Using the spin of an open shell in a 2-RDM bound: 7 electrons in 6 orbitals of the radical ClC1=[C]CN1 with its C2–C3 bond stretched to 2.10 Å

The radical C₃H₃ClN (SMILES ClC1=[C]CN1, with its heavy atoms numbered from the left), with its C2–C3 bond stretched from 1.34 to 2.10 Å. Bond lengths in Å: Cl–C2 1.67. We keep 7 electrons in 6 localized ROHF/6-31G* orbitals of the doublet, and freeze the other 38. Filled in the mean field: 1 = σ(Cl–C2), 2 = σ(C2–C3), 3 = sp(C3). Half filled: 4 = p(C3). Empty: 5 = σ*(C2–C3), 6 = σ*(Cl–C2).

H = Σ h_pq E_pq + ½ Σ (pq|rs)(E_pq E_rs − δ_qr E_ps), where E_pq = a_p†a_q + b_p†b_q, and a and b annihilate up and down electrons. Our bounds are for this finite model, defined by these rounded integrals, with h_pq = h_qp, (pq|rs) = (qp|rs) = (rs|pq) and all others zero. Repulsion integrals under 8 were replaced by their mean field. All energies are in millihartree.
h11 = −2872, h22 = −2778, h33 = −2520, h44 = −2259, h55 = −2370, h66 = −2005, h12 = −142, h13 = 12, h15 = −36, h16 = 294, h23 = −87, h25 = −28, h26 = −5, h35 = 154, h36 = 22, h56 = 16
(11|11) = 682, (11|22) = 392, (11|33) = 173, (11|44) = 183, (11|55) = 229, (11|66) = 577, (22|22) = 618, (22|33) = 290, (22|44) = 301, (22|55) = 385, (22|66) = 426, (33|33) = 632, (33|44) = 521, (33|55) = 536, (33|66) = 181, (44|44) = 541, (44|55) = 499, (44|66) = 193, (55|55) = 580, (55|66) = 246, (66|66) = 558
(12|12) = 17, (16|16) = 134, (23|23) = 10, (25|25) = 75, (26|26) = 31, (34|34) = 89, (35|35) = 90, (45|45) = 27
(11|12) = 34, (11|15) = −31, (11|16) = −17, (11|25) = 75, (11|26) = −38, (11|35) = −25, (22|12) = 12, (22|16) = −107, (22|23) = 9, (22|25) = 98, (22|26) = 18, (22|35) = −53, (22|56) = 15, (33|12) = −13, (33|15) = 27, (33|16) = −26, (33|25) = −88, (33|26) = 16, (33|36) = −12, (33|56) = 8, (44|12) = −14, (44|15) = 24, (44|16) = −30, (44|23) = 8, (44|25) = −75, (44|26) = 19, (44|36) = −10, (44|56) = 9, (55|12) = −13, (55|15) = 27, (55|16) = −47, (55|23) = 11, (55|25) = −69, (55|26) = 22, (55|35) = −18, (55|36) = −9, (55|56) = 13, (66|12) = 24, (66|15) = −25, (66|16) = −53, (66|25) = 85, (66|26) = −22, (66|35) = −28
(12|16) = −11, (12|25) = 12, (12|26) = −19, (15|25) = −11, (16|25) = −30, (16|56) = −14, (23|35) = −27, (24|45) = −10, (26|56) = 11, (34|45) = −8

How cheaply can we narrow the window on the energy E of the lowest doublet, and how much comes from its spin alone? The variational 2-RDM (two-electron reduced density matrix) lower bound, or bootstrap, is a semidefinite program. Its unknowns are the one- and two-body moments (expectation values), and it minimizes ⟨H⟩ under conditions that the true state meets. The moments that it finds, the minimizer, need not be those of any state. They can be taken real, and averaged over spin rotations and the changes of orbitals' signs that leave H unchanged. For an open shell, averaging over rotations makes the program smaller but the bound weaker. We start with the sum rules ⟨N⟩ = 7, ⟨E_pq N⟩ = 7⟨E_pq⟩ and ⟨S²⟩ = ¾, and with ⟨O†O⟩ ≥ 0 for every O that removes two electrons (the P condition), adds two (Q) or moves one (G). Our plan from the start is to take the state with Sz = S in place of the average over rotations. In the first step we compare that with some cheap conditions, and then we set a target for the gap. At each later step we try further conditions, going on to larger ones, up to a limit, if none gains much. We shortlist them by their results, and from that list keep the cheapest that meets the target, or else the cheapest that gains at least half as much as the best.

For orbital 1, say, α1 = a1†a1, β1 = b1†b1, α1′ = 1 − α1, n1 = E11, m1 = 2 − n1, q1 = n1 − 1, S1 is its spin, and z1 and s1 project on zero and single occupation. A configuration lists the number of electrons in each orbital. The upper bound comes from a trial state, here the lowest doublet eigenvector, at −11409.420. Its main configurations, with their weights rounded down, are 222100 97.1%, 220120 1.4%, 022102 0.54%, 202120 0.37%, 212110 0.17%, 112111 0.12%. Numbers are computed in floating point unless they are called proved. Proved bounds are rounded outwards. Unproved energies and gains can be off by 1 in their last digit, as we round them so that they add up. Working uses the printed numbers, an expectation value given without working uses the unrounded moments, and a 0 may be a small number rounded.

Step 1. P, Q and G give −11415.584, which leaves a gap of 6.164. We show a few of the moments, rounded, in units of 10⁻⁴. We mostly pick ones that differ a lot from the trial state's, or that a test below depends on.
moment | meaning | trial state | minimizer
z3 | sp(C3) empty | 144 | 210
S2·S5 | spin correlation of σ(C2–C3) and σ*(C2–C3) | −13 | −10
S3·S4 | spin correlation of sp(C3) and p(C3) | −4 | 81
S4·S5 | spin correlation of p(C3) and σ*(C2–C3) | 3 | 89
S4·S6 | spin correlation of p(C3) and σ*(Cl–C2) | 0 | −110
E52 | an electron from σ(C2–C3) to σ*(C2–C3) | −369 | −456
E53² | a pair from sp(C3) to σ*(C2–C3) | −2359 | −2813
Against the trial state, the minimizer changes the terms of H that move no electrons by +7.45. Among the others, it saves most on moving a pair from sp(C3) to σ*(C2–C3) (−4.09), then an electron from σ(C2–C3) to σ*(C2–C3) (−2.69), then a pair from σ(C2–C3) to σ*(C2–C3) (−2.67).

In this step we search separately for inequalities that involve the total spin, and reserve up to two numbered tests for them, even if other kinds of test promise more. To find the other numbered tests, we scan thousands of simple inequalities and equations at the minimizer, and pick a few that it breaks, favouring short ones with a large estimated gain. For contrast, we sometimes add one that it meets.

(1) Let T = S3 + S5, the spin of sp(C3) and σ*(C2–C3), and R = S − T. They must couple to spin ½, so T·S = ½(S² + T² − R²) is 0 if T² = 0, and otherwise has these ranges: T² = ¾, −¼ to ¾; T² = 2, −½ to 1. So T² − T·S ≥ 0.
⟨T·R⟩ = ⟨S1·S3 + S2·S3 + S3·S4 + S3·S6 + S1·S5 + S2·S5 + S4·S5 + S5·S6⟩ = 5 + (−6) + 81 + (−6) + 0 + (−10) + 89 + (−1) = 152
With T·S = T² + T·R, ⟨T² − T·S⟩ = ⟨−T·R⟩ = −152, which is impossible. The trial state gives 19.9.

(2) While σ*(C2–C3) holds one electron, the other orbitals have spin 0 or 1, to make ½ in all. Then S5·S = ½(S² + S5² − (S − S5)²) is ¾ or −¼. So S5·S ≤ ¾ s5.
⟨S5·S⟩ = ⟨¾ s5 + S1·S5 + S2·S5 + S3·S5 + S4·S5 + S5·S6⟩ = ¾(34) + 0 + (−10) + (−1) + 89 + (−1) = 102.5
⟨¾ s5 − S5·S⟩ = ¾(34) − 102.5 = −77, which is impossible. The trial state gives 10.8.

(3) An odd number of electrons in p(C3) leaves a net spin. With Y = q4 and T = 2 S3 − S4, Y + 2Tz is odd, so its square is at least 1, and averaging over rotations gives 3Y² + 4T² ≥ 3.
⟨Y²⟩ = ⟨1 − s4⟩ = 10000 − 9951 = 49
⟨T²⟩ = ⟨3 s3 + ¾ s4 − 4 S3·S4⟩ = 3(9) + ¾(9951) − 4(81) ≈ 7166
⟨3Y² + 4T² − 3⟩ = 3(49) + 4(7166) − 30000 = −1189, which is impossible. The trial state gives 216. Mixing in 1189/1405 ≈ 85% of the trial state would repair it, so alone it can close at most that much of the gap.

Erdahl's T1 condition is ⟨O†O + OO†⟩ ≥ 0 for any sum O of products of three annihilators. The three-body terms cancel. T2 is like T1, but for products of a creator followed by two annihilators. Braces limit O to some orbitals. Three sets in braces give the orbitals for each of O's three factors. We can ask that a few orbitals have a positive reduced density matrix, with only the electron numbers and spins that the other orbitals can complete. Its higher moments are new unknowns, shared with any other condition on those orbitals.
A condition's cost is its number of Lagrange multipliers: one for an equation or inequality, and r(r + 1)/2 for each spin block with r rows, which makes 2034 for P, Q and G. Its least eigenvalue is that of its matrix at the current minimizer, in the moments' units, with a row for each distinct product of operators. Its gain is the rise in the bound when we add it and solve again. A density matrix has a row for each allowed state. Higher moments are chosen to make the least eigenvalue as large as possible, even where kept conditions share them.
Instead of averaging over rotations, we can take the member |ψ⟩ of the multiplet with Sz = S. Its up and down moments are then separate unknowns, the sum rules say that N↑ − 4, N↓ − 3 and S₊ = Σ a_p†b_p annihilate it, and each block has one change in Sz instead of one spin.
To search for good orbitals for a type of condition, we estimate the gains of many choices, solve with up to three of the most promising, and list the best. Other candidates may just take the orbitals of a numbered test. In all we solve with 18 conditions, and list 11.
condition | cost | least eigenvalue | gain
(1) alone | 1 | – | 0.843
(2) alone | 1 | – | 0.406
(3) alone | 1 | – | 0.622
(2) for every choice of orbitals | 6 | – | 1.073
(1) for every choice of orbitals | 15 | – | 1.157
density matrix of {3,4} | 15 | −39 | 0.989
density matrix of {3,4,5} | 104 | −11 | 2.094
T1 on {2,4}{2,3,5}{2,3,5} | 130 | −146 | 2.296
T2 on {2,3,5}†{4}{2,3,5} | 216 | −173 | 2.585
T2 on {3,4,5} | 423 | −116 | 1.602
P, Q and G for Sz = S | 5772 | – | 3.723
Taking Sz = S gains most in this table, but we put a low cap on the others' cost. Adding all of T1 instead would gain 4.699 at a cost of 2695. As planned, we take Sz = S from now on, and the gap falls to 2.441. We set a target of 0.2.

Step 2.
moment | meaning | trial state | minimizer
m3q4 | holes in sp(C3) times excess electrons in p(C3) | 0 | 45
n5n6 | electrons in σ*(C2–C3) times electrons in σ*(Cl–C2) | 20 | 156
α4 − β4 | spin density of p(C3) | 9979 | 9926
α5 − β5 | spin density of σ*(C2–C3) | 24 | 47
E52² | a pair from σ(C2–C3) to σ*(C2–C3) | −1222 | −1437

The negative eigenvalues of the whole T1 matrix, over spin orbitals, add up to −554 in those units, with most weight on products of the orbitals 126 (17%), 345 (11%), 256 (10%) and 255 (8%). Those of T2 add up to −2522, led by 3†26 (5%), 3†25 (4%), 5†16 (4%) and 2†35 (4%).

(4) In a doublet, the spins of σ(C2–C3) and σ*(C2–C3) are correlated equally along every axis, since 3 S2z S5z − S2·S5 has spin 2, which can't couple ½ to ½.
⟨3 S2z S5z − S2·S5⟩ = ⟨−½ α2′α5 + ½ β2′α5 + ½ α2′β5 + a2†b5†b2a5 − ½ β2′β5⟩ = −½(97) + ½(85) + ½(66) + 6 − ½(78) = −6, which is impossible.

(5) X = α4 + β4 + α5 − α3′ − 1 takes integer values, so X(X − 1) ≥ 0.
⟨½X(X − 1)⟩ = ⟨1 + 2 α3′ − α4 − β4 − α5 − α3′α4 − α3′β4 − α3′α5 + α4β4 + α4α5 + β4α5⟩ = 10000 + 2(157) − 9964 − 38 − 260 − 157 − 24 − 156 + 15 + 225 + 27 = −18, which is impossible. The trial state gives 0.7.

T2′ extends T2 by letting each of its two squares add its own single annihilators, on any of the same orbitals, to O. Spin-resolved P, Q and G count only the part of O|ψ⟩ whose spin equals its Sz = M ≥ 0. With O′ = [S₊, O] and O″ = [S₊, O′], its squared norm is ⟨O†O⟩ − ⟨O′†O′⟩/(2M + 2) + ⟨O″†O″⟩/(2(2M + 2)(2M + 3)). The quadrupole sum rules say that all two-body operators of spin 2 have zero expectation in a doublet.
We solve with 12 conditions, and list 9.
condition | cost | least eigenvalue | gain
density matrix of {2,4} | 26 | – | 0.015
quadrupole sum rules | 120 | – | 0.186
T2′ on {2,4} | 216 | −8.3 | 0.014
density matrix of {3,4,5} | 218 | – | 0.357
T1 on {1,2}{2,5}{2,6} | 260 | −23 | 0.587
T2 on {2,3,5}†{4}{3,5} | 384 | −16 | 0.088
spin-resolved P | 786 | −1.8 | 0.024
spin-resolved Q | 786 | −15 | 0.055
spin-resolved G | 3294 | −23 | 0.372
We keep the density matrix of {3,4,5}, and the gap falls to 2.084.

Step 3.
moment | meaning | trial state | minimizer
m2n6 | holes in σ(C2–C3) times electrons in σ*(Cl–C2) | 38 | 174
n5n6 | electrons in σ*(C2–C3) times electrons in σ*(Cl–C2) | 20 | 184
α4 − β4 | spin density of p(C3) | 9979 | 9926
α6 − β6 | spin density of σ*(Cl–C2) | 0 | 24
E52² | a pair from σ(C2–C3) to σ*(C2–C3) | −1222 | −1401

The negative eigenvalues of T1 add up to −456, led by 126 (15%), 256 (9%), 255 (9%) and 235 (7%). Those of T2 add up to −2370, led by 5†16 (4%), 3†26 (4%), 2†25 (4%) and 3†25 (3%).

(6) W = 3 S2·S4 − 5 S2·S6 vanishes unless σ(C2–C3) has an unpaired electron. If only orbital 4 has one too, W ≥ −9/4, and if only 6 has, W ≥ −5/4. If both have, W is −½ in the quartet and −3 or 4 in the doublets. So W ≥ −3 s2.
⟨3 s2 + 3 S2·S4 − 5 S2·S6⟩ = 3(49) + 3(−27) − 5(8) = 26, so it holds. The trial state gives 80.

(7) In a doublet, the spins of p(C3) and σ*(C2–C3) are correlated equally along every axis, since S4·S5 − 3 S4z S5z has spin 2, which can't couple ½ to ½.
⟨S4·S5 − 3 S4z S5z⟩ = ⟨−½ α4α5 + ½ β4α5 + ½ α4β5 − a4†b5†b4a5 − ½ β4β5⟩ = −½(217) + ½(18) + ½(183) − (−3) − ½(5) = −7.5, which is impossible.

We solve with 20 conditions, and list 12. From a long list like this one we also drop some at random, but never the best of all.
condition | cost | least eigenvalue | gain
T1 on {1,2,6} | 92 | −12 | 0.277
quadrupole sum rules | 120 | – | 0.147
density matrix of {1,2,6} | 218 | – | 0.333
T1 on {1,2}{2,5}{2,6} | 260 | −20 | 0.370
T2 on {1,5,6}†{1}{5,6} | 384 | −13 | 0.155
T1 on {1,2,5,6} | 620 | −26 | 0.812
T2′ on {1,5,6}†{1}{5,6} | 642 | −13 | 0.156
T2 on {2,5}†{1,2}{5,6} | 672 | −15 | 0.205
spin-resolved P | 786 | −2.2 | 0.027
spin-resolved Q | 786 | −12 | 0.061
density matrices of {1,2,6}, {1,5,6}, {2,3,4} and {2,5,6} | 872 | – | 1.221
spin-resolved G | 3294 | −17 | 0.294
We keep T1 on {1,2,5,6}, and the gap falls to 1.272.

Step 4. The unit is now 10⁻⁵.
moment | meaning | trial state | minimizer
m2n5 | holes in σ(C2–C3) times electrons in σ*(C2–C3) | 2005 | 2644
n5n6 | electrons in σ*(C2–C3) times electrons in σ*(Cl–C2) | 204 | 1524
α4 − β4 | spin density of p(C3) | 99788 | 99442
α6 − β6 | spin density of σ*(Cl–C2) | 3 | 235
E52 | an electron from σ(C2–C3) to σ*(C2–C3) | −3694 | −3949
Against the trial state, the minimizer changes the terms of H that move no electrons by +2.52. Among the others, it saves most on moving an electron from σ(C2–C3) to σ*(C2–C3) (−0.90), then a pair from σ(C2–C3) to σ*(C2–C3) (−0.64), then a pair from σ(C2–C3) to σ*(Cl–C2) (−0.50).

The negative eigenvalues of T1 add up to −2597, led by 255 (12%), 235 (10%), 355 (7%) and 345 (7%). Those of T2 add up to −16309, led by 3†25 (6%), 2†35 (4%), 3†26 (4%) and 2†25 (3%).

(8) X = β2′ + β3′ − β5 takes integer values, so X(X − 1) ≥ 0.
⟨½X(X − 1)⟩ = ⟨β5 + β2′β3′ − β2′β5 − β3′β5⟩ = 2028 + 184 − 646 − 1596 = −30, which is impossible. The trial state gives 18.

We solve with 19 conditions, and list 12.
condition | cost | least eigenvalue | gain
quadrupole sum rules | 120 | – | 0.109
T2′ on {3,6} | 216 | −14 | 0.000
density matrix of {2,3,5} | 218 | – | 0.232
T1 on {5}{2,3,4}{2,3,4,5} | 252 | −73 | 0.097
T1 on {2,3,5,6} | 620 | −187 | 0.260
T2 on {2,3}†{4}{1,2,3,6} | 672 | −116 | 0.084
spin-resolved Q | 786 | −85 | 0.047
spin-resolved P | 786 | −17 | 0.021
T2′ on {2,3,5} | 1896 | −174 | 0.149
T1 on {1,3,5,6}{2,3,5,6}{2,3,5,6} | 2272 | −240 | 0.578
T2′ on {2,3,5}†{4}{1,2,3,5} | 2318 | −167 | 0.204
spin-resolved G | 3294 | −180 | 0.207
We keep T1 on {1,3,5,6}{2,3,5,6}{2,3,5,6}, and the gap falls to 0.694.

Step 5. The unit is now 10⁻⁴.
moment | meaning | trial state | minimizer
n5n6 | electrons in σ*(C2–C3) times electrons in σ*(Cl–C2) | 20 | 122
q4n5 | excess electrons in p(C3) times electrons in σ*(C2–C3) | 0 | −52
α4 − β4 | spin density of p(C3) | 9979 | 9942
α6 − β6 | spin density of σ*(Cl–C2) | 0 | 25
E52² | a pair from σ(C2–C3) to σ*(C2–C3) | −1222 | −1289

The negative eigenvalues of T1 add up to −96, led by 455 (20%), 345 (10%), 445 (8%) and 344 (6%). Those of T2 add up to −857, led by 2†45 (8%), 3†26 (4%), 2†35 (4%) and 2†25 (4%).

(9) This tests the amplitude for moving a pair from σ(C2–C3) to σ*(C2–C3) with the T2 operators u = b2†a4a5 and v = b5†a2a4, writing (u,v) for ⟨u†v + vu†⟩.
(u,u) = ⟨β2′α4α5 + β2α4′α5′⟩ = ⟨1 − β2′ − α4 − α5 + β2′α4 + β2′α5 + α4α5⟩ = 10000 − 69 − 9958 − 233 + 37 + 57 + 194 = 28
(v,v) = ⟨α2α4β5′ + α2′α4′β5⟩ = ⟨α4 − α2′α4 + α2′β5 − α4β5⟩ = 9958 − 55 + 49 − 176 = 9776
(u,v) = ⟨a5†b5†b2a2⟩ = −644
For O = 15u + v, (O,O) = 225(28) + 9776 + 30(−644) = −3244, which is impossible. The trial state gives 944.

We solve with 18 conditions, and list 12.
condition | cost | least eigenvalue | gain
(9) with any coefficients | 3 | −14 | 0.046
quadrupole sum rules | 120 | – | 0.053
T2 on {2,5}†{4}{2,5} | 176 | −14 | 0.050
T1 on {4,5}{2,3,4}{2,3,5} | 526 | −17 | 0.145
T1 on {2,3,5,6} | 620 | 1.6 | 0.000
spin-resolved P | 786 | −0.90 | 0.005
spin-resolved Q | 786 | −3.6 | 0.020
T2′ on {2,4,5} | 1896 | −14 | 0.052
T1 on {1,2,3,4,5} | 2660 | −19 | 0.206
spin-resolved G | 3294 | −8.3 | 0.089
T1 on {4,5}{1,2,3,4,6}{1,2,3,5,6} | 4694 | −20 | 0.247
T2′ on {2,3,5}†{3,4,5}{2,3,4,5} | 5454 | −17 | 0.173
The last addition has cut the gain of T1 on {2,3,5,6} from 0.260 to 0.000. We keep T1 on {4,5}{2,3,4}{2,3,5}, and the gap falls to 0.549.

Step 6.
moment | meaning | trial state | minimizer
m1n6 | holes in σ(Cl–C2) times electrons in σ*(Cl–C2) | 240 | 248
n5n6 | electrons in σ*(C2–C3) times electrons in σ*(Cl–C2) | 20 | 93
α4 − β4 | spin density of p(C3) | 9979 | 9957
α6 − β6 | spin density of σ*(Cl–C2) | 0 | 12
E52 | an electron from σ(C2–C3) to σ*(C2–C3) | −369 | −381

The negative eigenvalues of T1 add up to −51, led by 445 (10%), 126 (8%), 344 (7%) and 144 (7%). Those of T2 add up to −579, led by 2†35 (6%), 2†25 (4%), 3†25 (4%) and 3†26 (4%).

(10) This tests the amplitude for moving an electron from σ(Cl–C2) to σ(C2–C3) with the T2 operators u = a4†b1b6 and v = a4†b2b6.
(u,u) = ⟨β1α4′β6 + β1′α4β6′⟩ = ⟨β6 + β1′α4 − β1′β6 − α4β6⟩ = 77 + 61 − 66 − 73 = −1, which is already impossible
(v,v) = ⟨β2α4′β6 + β2′α4β6′⟩ = ⟨β6 + β2′α4 − β2′β6 − α4β6⟩ = 77 + 48 − 14 − 73 = 38
(u,v) = ⟨−b2†b1α4 + b2†b1β6⟩ = −18 + 7 = −11
For O = 5u + v, (O,O) = 25(−1) + 38 + 10(−11) = −97, which is impossible. The trial state gives 8.7.

We solve with 17 conditions, and list 12.
condition | cost | least eigenvalue | gain
(10) alone | 1 | – | 0.007
T2 on {4}†{6}{1,2} | 48 | −3.7 | 0.007
quadrupole sum rules | 120 | – | 0.045
spin-resolved Q | 786 | −3.9 | 0.012
spin-resolved P | 786 | −0.66 | 0.004
T2′ on {2,3,5} | 1896 | −5.6 | 0.017
spin-resolved G | 3294 | −6.5 | 0.068
T1 on {4,5}{1,2,3,4,6}{1,2,3,5,6} | 4694 | −4.7 | 0.102
T2 on {2,3,5}†{3,4}{1,2,3,4,5} | 5292 | −6.6 | 0.081
all of T1 | 8610 | −6.7 | 0.172
T2′ on {1,2,5,6} | 9912 | −8.2 | 0.311
T2′ on {1,2,3,4,5}†{2,3,5}{2,3,4,5} | 14270 | −7.7 | 0.164
We keep all of T1, and the gap falls to 0.377.

We stop here, at our limit of six steps.

The bound falls short of the target. All three spin-resolved conditions and the quadrupole sum rules, in place of our additions, would leave 1.965. Leaving out each addition in turn would lose 0.001, 0.000, 0.000, 0.000 and 0.172. For comparison, P, Q and G for Sz = S would leave 0.378 with all of T1 at a cost of 8610, or 0.004 with all of T2′ at a cost of 109632.

For the conditions that we kept, the Lagrange multipliers write H as a constant plus terms with nonnegative expectation values (a sum-of-squares certificate, too long to print). Rounding them and the trial state, checking in exact arithmetic and rounding the result outwards proves −11409.797 ≤ E ≤ −11409.419.
Evaluating the certificate in the trial state shows where the remaining gap is, rounded so as to add up: 0.005 in P, 0.037 in Q, 0.151 in G, 0.001 in the density matrix of {3,4,5}, 0.004 in T1 on {1,3,5,6}{2,3,5,6}{2,3,5,6} and 0.179 in all of T1. The other conditions have under 0.001 each.